Lower bounds from smaller clusters, for a negative biexciton with hole masses 2 and 1 and electron masses 1.5, 1.5 and 1 in a plane

Five point charges move in a continuous plane, with H = Σ pᵢ²/2mᵢ + Σᵢ<ⱼ qᵢqⱼ/rᵢⱼ and ħ = 1. Particles 1 to 5 have charges +1, −1, −1, +1, −1 and masses 2, 1.5, 1.5, 1, 1. E is the bottom of the spectrum, at zero total momentum, with identical particles symmetric in space. Labels such as 12 name groups of particles. Bound E by splitting H.

Bounds are rounded outwards (lower ones down, upper ones up), with each ν in the sums over pairs rounded down. Gaps, and percentages of them, come from the printed numbers.

If H is split into pieces, E is at least the sum of their ground energies. An attraction −g/r with kinetic energy νk²/2, where the momentum k is conjugate to the separation, has the ground energy −2g²/ν. An isolated pair has ν = 1/mᵢ + 1/mⱼ:
attracting pairs | g | ν | energy alone
12, 13 | 1 | 7/6 | −12/7
15 | 1 | 1.5 | −4/3
24, 34 | 1 | 5/3 | −1.2
45 | 1 | 2 | −1

Drop the repulsions (14, 23, 25, 35) and divide each particle's kinetic energy equally among its attractions. Rounded down, the pairs get ν₁₂ = ν₁₃ = 0.5; ν₁₅ = ν₂₄ = ν₃₄ = 2/3; ν₄₅ = 5/6, so E ≥ −2[2 × 1/0.5 + 3 × 1/(2/3) + 1/(5/6)] = −19.400. Better, particle 1 gives 0.42 to 12, 0.42 to 13 and 0.16 to 15; 2 gives 0.64 to 12 and 0.36 to 24; 3 gives 0.64 to 13 and 0.36 to 34; 4 gives 0.4 to 24, 0.4 to 34 and 0.2 to 45; 5 gives 0.56 to 15 and 0.44 to 45. Then ν₁₂ = ν₁₃ = 0.6366; ν₁₅ = ν₂₄ = ν₃₄ = ν₄₅ = 0.64, and E ≥ −2[2 × 1/0.6366 + 4 × 1/0.64] ≥ −18.784.

At zero total momentum p₁ can be eliminated, and any combination Σcₙpₙ with cⱼ − cᵢ = 1 (and c₁ = 0) is conjugate to the separation of i and j. A semidefinite program picks
k₁₂ = p₂ + 0.31p₃ + 0.473p₄ + 0.318p₅, ν₁₂ = 0.853
k₁₃ = 0.31p₂ + p₃ + 0.473p₄ + 0.318p₅, ν₁₃ = 0.853
k₁₅ = 0.234p₂ + 0.234p₃ + 0.363p₄ + p₅, ν₁₅ = 0.994
k₂₄ = −0.392p₂ + 0.121p₃ + 0.608p₄ + 0.13p₅, ν₂₄ = 0.989
k₃₄ = 0.121p₂ − 0.392p₃ + 0.608p₄ + 0.13p₅, ν₃₄ = 0.989
k₄₅ = −0.093p₂ − 0.093p₃ − 0.48p₄ + 0.52p₅, ν₄₅ = 1.1
To three decimals, Σνk² is 1.165p₂² + 1.165p₃² + 1.497p₄² + 1.497p₅² + 0.998p₂·p₃ + 0.998p₂·p₄ + p₂·p₅ + 0.998p₃·p₄ + p₃·p₅ + 0.998p₄·p₅, and twice the kinetic energy is 1.167p₂² + 1.167p₃² + 1.5p₄² + 1.5p₅² + p₂·p₃ + p₂·p₄ + p₂·p₅ + p₃·p₄ + p₃·p₅ + p₄·p₅. Unrounded, the latter minus the former is positive semidefinite. So E ≥ −2[2 × 1/0.853 + 1/0.994 + 2 × 1/0.989 + 1/1.1] ≥ −12.565.

A triple can also keep part of a repulsion. Each takes a positive part of the kinetic form, which fixes its three ν (rounded here, with their shares of the isolated values; the rest of each is spent in triples that lack that pair). Its energy is at least inf (hφ)/φ for its Hamiltonian h and any φ > 0 (Barta). Here log φ is a polynomial of 255 terms in compactified distances, and Bernstein expansions verify the infimum. With optimized shares:
123: potential −0.4/r₁₂ − 0.4/r₁₃ + 0.54/r₂₃, with ν₁₂ = 0.4069 (35%), ν₁₃ = 0.4069 (35%), ν₂₃ = 0.0879 (6.6%). Its pair 12 alone would have −0.7864, and the triple is above −0.7961.
125 (and likewise 135): potential −0.34/r₁₂ − 0.4/r₁₅ + 0.49/r₂₅, with ν₁₂ = 0.3484 (30%), ν₁₅ = 0.4823 (32%), ν₂₅ = 0.1412 (8.5%). Its pair 15 alone would have −0.6635, and the triple is above −0.6755.
124 (and likewise 134): potential −0.26/r₁₂ − 0.33/r₂₄ + 0.385/r₁₄, with ν₁₂ = 0.3125 (27%), ν₂₄ = 0.4473 (27%), ν₁₄ = 0.0375 (2.5%). Its pair 24 alone would have −0.4869, and the triple is above −0.4927.
234: potential −0.32/r₂₄ − 0.32/r₃₄ + 0.46/r₂₃, with ν₂₄ = 0.4282 (26%), ν₃₄ = 0.4282 (26%), ν₂₃ = 0.0236 (1.8%). Its pair 24 alone would have −0.4783, and the triple is above −0.4820.
245 (and likewise 345): potential −0.35/r₂₄ − 0.395/r₄₅ + 0.51/r₂₅, with ν₂₄ = 0.4595 (28%), ν₄₅ = 0.5774 (29%), ν₂₅ = 0.0771 (4.6%). Its pair 45 alone would have −0.5404, and the triple is above −0.5473.
145: potential −0.2/r₁₅ − 0.21/r₄₅ + 0.23/r₁₄, with ν₁₅ = 0.3208 (21%), ν₄₅ = 0.3765 (19%), ν₁₄ = 0.0186 (1.2%). Its pair 15 alone would have −0.2494, and the triple is above −0.2938.
So E ≥ −0.7961 − 2 × 0.6755 − 2 × 0.4927 − 0.4820 − 2 × 0.5473 − 0.2938 ≥ −5.003.

From above, 300 correlated Gaussians give E ≤ −3.382, in ball arithmetic. Relative to that energy:
pieces | E ≥ | gap | seconds
pairs, equal shares | −19.400 | 474% | –
pairs, tuned shares | −18.784 | 455% | –
pairs, mixed momenta | −12.565 | 272% | 0.05
triples | −5.003 | 48% | 320
Thus −5.003 ≤ E ≤ −3.382, from the row for triples. Triples close 82% of the gap that pairs leave.

The rest is uncertified. The triples' own trial energies add up to −4.937, so up to about 4.1% of their gap comes from bounding them, and the rest from the splitting. With the repulsions dropped, the best triples would give about −12.0. In the Gaussian state the repulsion is 1.22 (14), 1.14 (23) and 1.76 (25, 35), or 45% of the pairs' gap of 9.183. Each triple's mean in that state exceeds its bound. The last column is the loss, relative to |E|, of the best splitting without that triple and its copies.
triple | mean | excess, over all copies | loss without it
123 | −0.6344 | 0.1617 | 15%
125 (×2) | −0.4946 | 0.3618 | 23%
124 (×2) | −0.3363 | 0.3128 | 25%
234 | −0.2677 | 0.2143 | 10%
245 (×2) | −0.3445 | 0.4056 | 24%
145 | −0.1293 | 0.1645 | 3.0%

The relaxations' optimal ⟨1/r⟩, beside the Gaussian state's:
pairs | coupling | pairs' optimum | triples' optimum | Gaussians
12, 13 | −1 | 4.69 | 2.4 | 2.32
14 | +1 | dropped | 0.86 | 1.22
15 | −1 | 4.02 | 2.0 | 1.40
23 | +1 | dropped | 0.73 | 1.14
24, 34 | −1 | 4.04 | 2.0 | 1.75
25, 35 | +1 | dropped | 0.65 | 0.879
45 | −1 | 3.64 | 1.8 | 1.35